Boundary terms in a cluster bound for the Hubbard model with correlated hopping on the chain at n = 1/3

Spin-½ electrons move on an infinite one-dimensional lattice. The bonds are j–(j+1). Each site has two bonds.

  H = Σ_bonds [−t T_ij + κ(X_ij + X_ji)] + Σ_sites U d_i,

with T_ij = Σ_σ (c†_iσ c_jσ + h.c.), n_i = n_i↑ + n_i↓, d_i = n_i↑ n_i↓ and X_ij = Σ_σ (c†_iσ c_jσ + h.c.) n_i,−σ. Here t = 1, κ = −0.5 and U = 16. There are n = 1/3 electrons per site, and e is the ground-state energy per site.

Take 4 consecutive sites, numbered 1 to 4. Which equalities between the means of equivalent operators raise its lower bound on e most, starting from equal weights?

Bounds are rounded outwards (lower ones down, upper ones up). Gaps and percentages come from the printed numbers.

Averaging a ground state over the lattice's symmetries keeps its energy and gives equivalent terms equal means. So if a cluster operator h has the same total coefficient, for each type of term, as one cell of H − μ Σ n_i, then e − (1/3)μ = ⟨h⟩, which is at least the lowest level λ of h over all sectors of particle number and Sᶻ. Each bound has its own best μ, and a cluster's means refer to a mixture of the lowest states of h with the right density. The cluster has the bonds 12 23 34. Equal weights give
  h = −(1/3)(T_12 + T_23 + T_34) + 4(d_1 + d_2 + d_3 + d_4) − (1/6)(X_12 + X_21 + X_23 + X_32 + X_34 + X_43) − μ[0.25(n_1 + n_2 + n_3 + n_4)],
and e ≥ −0.6523 at μ ≈ −1.35. The largest sector has 36 states. Some of the means that should agree are (uncertified)
  T_12 0.601, T_23 0.780;
  X_12 0.012, X_21 0.034, X_23 0.060;
  n_1 0.227, n_2 0.440.

Upper bounds come from trial states. Uncorrelated sites, filled at random so as to minimize just the on-site terms, have energy 0. A Hartree–Fock state (local spins up to 0.17, a net spin of 0.17 per site) gives e ≤ −0.5513. Matrix-product states of bond dimension 16, 40 and 100 give e ≤ −0.5774, −0.5782 and −0.5784. A gap is the distance from a lower bound to −0.5784, relative to the energy 0.5784 gained over the uncorrelated sites.

If operators F and G are equivalent in the lattice, a multiple of F − G may be added to h, and the best one forces ⟨F⟩ = ⟨G⟩. Below, operators are averaged over the permutations generated by (1 4)(2 3). We write Y_ij = Σ_σ (c†_iσ c_jσ + h.c.)(n_i,−σ − n_j,−σ)². For the five types of operator whose means disagree most, among simple ones on up to three orbitals, imposing just the most violated relation gives
  n_2 − n_1, with mean 0.213: e ≥ −0.6225;
  T_23 − T_12, with mean 0.179: e ≥ −0.6405;
  Y_23 − Y_12, with mean 0.074: e ≥ −0.6375;
  n_2 T_34 − n_1 T_23, with mean 0.068: e ≥ −0.6425;
  n_2 n_3 − n_1 n_2, with mean 0.064: e ≥ −0.6425.
Each step below makes such trials and keeps the best, reoptimizing all coefficients.
step | F | G | ⟨F⟩, ⟨G⟩ before | both after | lower bound | its rise as a share of the starting gap
1 | n_2 | n_1 | 0.440, 0.227 | 0.333 | −0.6225 | 40%
2 | Y_23 | Y_12 | 0.066, 0.037 | 0.046 | −0.6180 | 6.1%
3 | n_1 T_23 | n_2 T_34 | 0.102, 0.095 | 0.099 | −0.6177 | 0.4%

At step 2 the largest mismatch, 0.032 between T_12 and T_23, would have gained 0.0013, against 0.0045 for the one kept. Steps 2 and 3 bring in operators that h did not contain. Rounded to three decimals, the final certificate, at μ = −1.372, adds to h
  0.239(n_2 − n_1) + 0.426(Y_23 − Y_12) + 0.083(n_1 T_23 − n_2 T_34).
With 0, 1, 2, … electrons the lowest levels are about 0.00, −0.160, −0.160, 0.04, 0.35, 4.26, 8.47, 13.31, 18.74. The proved minimum gives e ≥ −0.1605 − 1.372 × 1/3 ≥ −0.6179. A separate certificate, not shown, has less rounded coefficients, and its own minimum over all particle numbers gives −0.6177.

Optimizing the weights of H's terms imposes 5 relations and gives −0.6177. Whole families, with S_i the spin at i, P_ij = c†_i↑ c†_i↓ c_j↓ c_j↑ + h.c., S_ij = ½ c†_i σ c_j + h.c. (σ being the Pauli matrices) and R_kij = c†_k↑ c†_k↓ (c_i↓ c_j↑ + c_j↓ c_i↑) + h.c., add next to nothing to that. The trials were of n_i n_j, S_i·S_j, P_ij, X_ij, Y_ij, n_i d_j, d_i d_j, n_k T_ij, S_k·S_ij, R_kij, d_k T_ij, n_k S_i·S_j and d_k S_i·S_j, alone and in combination.

The gap 0.0393 of the best bound splits among the terms of H by the difference of their uncertified means:
term | coefficient per site | mean in the bound | in the best trial state | part of the gap
d_i | 16 | 0.00171 | 0.00175 | 0.0006
T_ij | −1 | 0.62289 | 0.58391 | 0.0390
X_ij | −1 | 0.02213 | 0.02246 | −0.0003

Result: −0.6177 ≤ e ≤ −0.5784, a gap of 6.8%. The lower bound comes from the separate certificate for step 3. The best mean-field energy found, −0.5513, is too high by 0.0271 to 0.0664.